Ising triangular-lattice fragment of five spins with a uniform cavity mode

With Pauli matrices X, Y, Z, and no cut-off on the quanta, whose energy is the unit,
H = h + a†a + gV(a + a†), g = 0.4,
h = 0.25(X₁ + X₂ + X₃ + X₄ + X₅) + Z₁Z₂ + Z₂Z₃ + Z₂Z₅ + Z₃Z₄ + Z₃Z₅ + Z₄Z₅,
V = X₁ + X₂ + X₃ + X₄ + X₅.
Enclose the lowest energy E.

Bounds are rounded outwards (lower ones down, upper ones up). Gaps come from the printed numbers.

h has the lowest level −4.121. With |A|² = A†A, dropping |a + gV|² leaves h − 0.16V² ≥ −6.268, where
V² = 5 + 2(X₁X₂ + X₁X₃ + X₁X₄ + X₁X₅ + X₂X₃ + X₂X₄ + X₂X₅ + X₃X₄ + X₃X₅ + X₄X₅).
The bound ignores the commutators
C = [h, V] = 2i(Y₁Z₂ + Z₁Y₂ + Y₂Z₃ + Z₂Y₃ + Y₂Z₅ + Z₂Y₅ + Y₃Z₄ + Z₃Y₄ + Y₃Z₅ + Z₃Y₅ + Y₄Z₅ + Z₄Y₅),
D = [V, C] = 8(Y₁Y₂ − Z₁Z₂ + Y₂Y₃ − Z₂Z₃ + Y₂Y₅ − Z₂Z₅ + Y₃Y₄ − Z₃Z₄ + Y₃Y₅ − Z₃Z₅ + Y₄Y₅ − Z₄Z₅),
C†C = 48 + 8(X₁X₂ + Y₁Y₃ + Z₁Z₃ + Y₁Y₅ + Z₁Z₅ + X₂X₃ + Y₂Y₃ + Z₂Z₃ + X₂X₅ + Y₂Y₅ + Z₂Z₅ + X₃X₄ + Y₃Y₄ + Z₃Z₄ + X₃X₅ + X₄X₅ + Y₄Y₅ + Z₄Z₅) + 16(Y₂Y₄ + Z₂Z₄ + Y₃Y₅ + Z₃Z₅) + 8(Y₁Z₂Y₃Z₄ + Y₁Z₂Z₃Y₄ + Z₁Y₂Y₃Z₄ + Z₁Y₂Z₃Y₄ + Y₁Z₂Y₃Z₅ + Y₁Z₂Z₃Y₅ + Z₁Y₂Y₃Z₅ + Z₁Y₂Z₃Y₅ + Y₁Z₂Y₄Z₅ + Y₁Z₂Z₄Y₅ + Z₁Y₂Y₄Z₅ + Z₁Y₂Z₄Y₅ + Y₂Y₃Z₄Z₅ + Y₂Z₃Z₄Y₅ + Z₂Y₃Y₄Z₅ + Z₂Z₃Y₄Y₅) + 16(Y₂Z₃Y₄Z₅ + Z₂Y₃Z₄Y₅).

Eigenstates have ⟨[H, Va]⟩ = ⟨(C − V)a − gV²⟩ = 0. Adding cg times this and its adjoint turns the square into |a + g(1 − c)V − gcC|², and leaves h − g²[(1 + c²)V² − c(1 − c)D + c²C†C]. Its lowest level, a lower bound on E for any c, is at least −6.146 at c = 0.03, −6.091 at 0.05, −6.047 at 0.1, −6.144 at 0.15 and −6.395 at 0.2 (near the best of eleven values tried, 8 ms in all). For c = 0.1 the operator is
h − 0.1616V² + 0.0144D − 0.0016C†C = −0.8848 + 0.25(X₁ + X₂ + X₃ + X₄ + X₅) − 0.336(X₁X₂ + X₂X₃ + X₂X₅ + X₃X₄ + X₃X₅ + X₄X₅) + 0.1152Y₁Y₂ + 0.8848Z₁Z₂ − 0.3232(X₁X₃ + X₁X₄ + X₁X₅ + X₂X₄) − 0.0128(Y₁Y₃ + Z₁Z₃ + Y₁Y₅ + Z₁Z₅) + 0.1024(Y₂Y₃ + Y₂Y₅ + Y₃Y₄ + Y₄Y₅) + 0.872(Z₂Z₃ + Z₂Z₅ + Z₃Z₄ + Z₄Z₅) − 0.0256(Y₂Y₄ + Z₂Z₄) + 0.0896Y₃Y₅ + 0.8592Z₃Z₅ − 0.0128(Y₁Z₂Y₃Z₄ + Y₁Z₂Z₃Y₄ + Z₁Y₂Y₃Z₄ + Z₁Y₂Z₃Y₄ + Y₁Z₂Y₃Z₅ + Y₁Z₂Z₃Y₅ + Z₁Y₂Y₃Z₅ + Z₁Y₂Z₃Y₅ + Y₁Z₂Y₄Z₅ + Y₁Z₂Z₄Y₅ + Z₁Y₂Y₄Z₅ + Z₁Y₂Z₄Y₅ + Y₂Y₃Z₄Z₅ + Y₂Z₃Z₄Y₅ + Z₂Y₃Y₄Z₅ + Z₂Z₃Y₄Y₅) − 0.0256(Y₂Z₃Y₄Z₅ + Z₂Y₃Z₄Y₅).

The adiabatic bound works with the coordinate q = (a + a†)/2 instead. The zero-point energy of an oscillator of frequency κ gives a†a ≥ (1 − κ²)q² − (1 − κ)/2, and what is left can be minimized at each q. The lowest level of h + 0.8qV is concave in q, so it lies above its chords, and its slope is at most 4 in size. At q = −2.4, −2, …, 2.4 it is at least −9.074, −7.619, −6.249, −5.072, −4.302, −4.01, −4.122, −4.673, −5.699, −7.005, −8.43, −9.913, −11.427. With κ = 0.05 the worst piece is −2.498 − 3.7075q + 0.9975q² − 0.475, at q ≈ 1.858, so E ≥ −6.419. A finer and wider grid gives −6.413 at κ = 0.05, and a coherent state at q = 1.9 gives E ≤ −5.927.

Ritz gives −4.553 with 1 quantum, −4.967 with 2, −5.551 with 4, −5.927 with 8 and −5.9599493 with 16. From below, E ≥ x if every 32×32 pivot Fₙ = h + n − x − (n + 1)g²VFₙ₊₁⁻¹V is positive, where a completed square shows Fₙ ≥ n/2 for large n. With that and Ritz at 31 quanta, E is in [−5.9599526, −5.9599525] (60 ms). Relative to the shift from h's level (≈ 1.84) the gaps are 17% (square), 4.7% (commutator) and 25% (adiabatic).

uncertified means | h | V² | D | C†C
lowest level at c = 0 | −3.03 | 20.26 | 30.07 | 81.93
at c = 0.1 | −2.70 | 21.96 | 24.01 | 89.35
Ritz state, with ⟨a†a⟩ ≈ 3.4 | −2.52 | 22.61 | 21.98 | 93.92

As g varies, with the lower bounds on the left:
g | square | commutator (c) | adiabatic (κ) | E | coherent state
0.1 | −4.186 | −4.160 (0.15) | −4.247 (0.85) | [−4.147, −4.146] | −4.131
0.2 | −4.421 | −4.311 (0.15) | −4.462 (0.55) | [−4.251, −4.250] | −4.180
0.3 | −5.014 | −4.800 (0.15) | −5.026 (0.15) | [−4.669, −4.668] | −4.567
0.4 | −6.268 | −6.047 (0.1) | −6.413 (0.05) | [−5.960, −5.959] | −5.927
0.6 | −10.791 | −10.643 (0.05) | −11.098 (0.05) | [−10.608, −10.607] | −10.597
0.8 | −17.583 | −17.484 (0.03) | −17.961 (0) | [−17.464, −17.463] | −17.460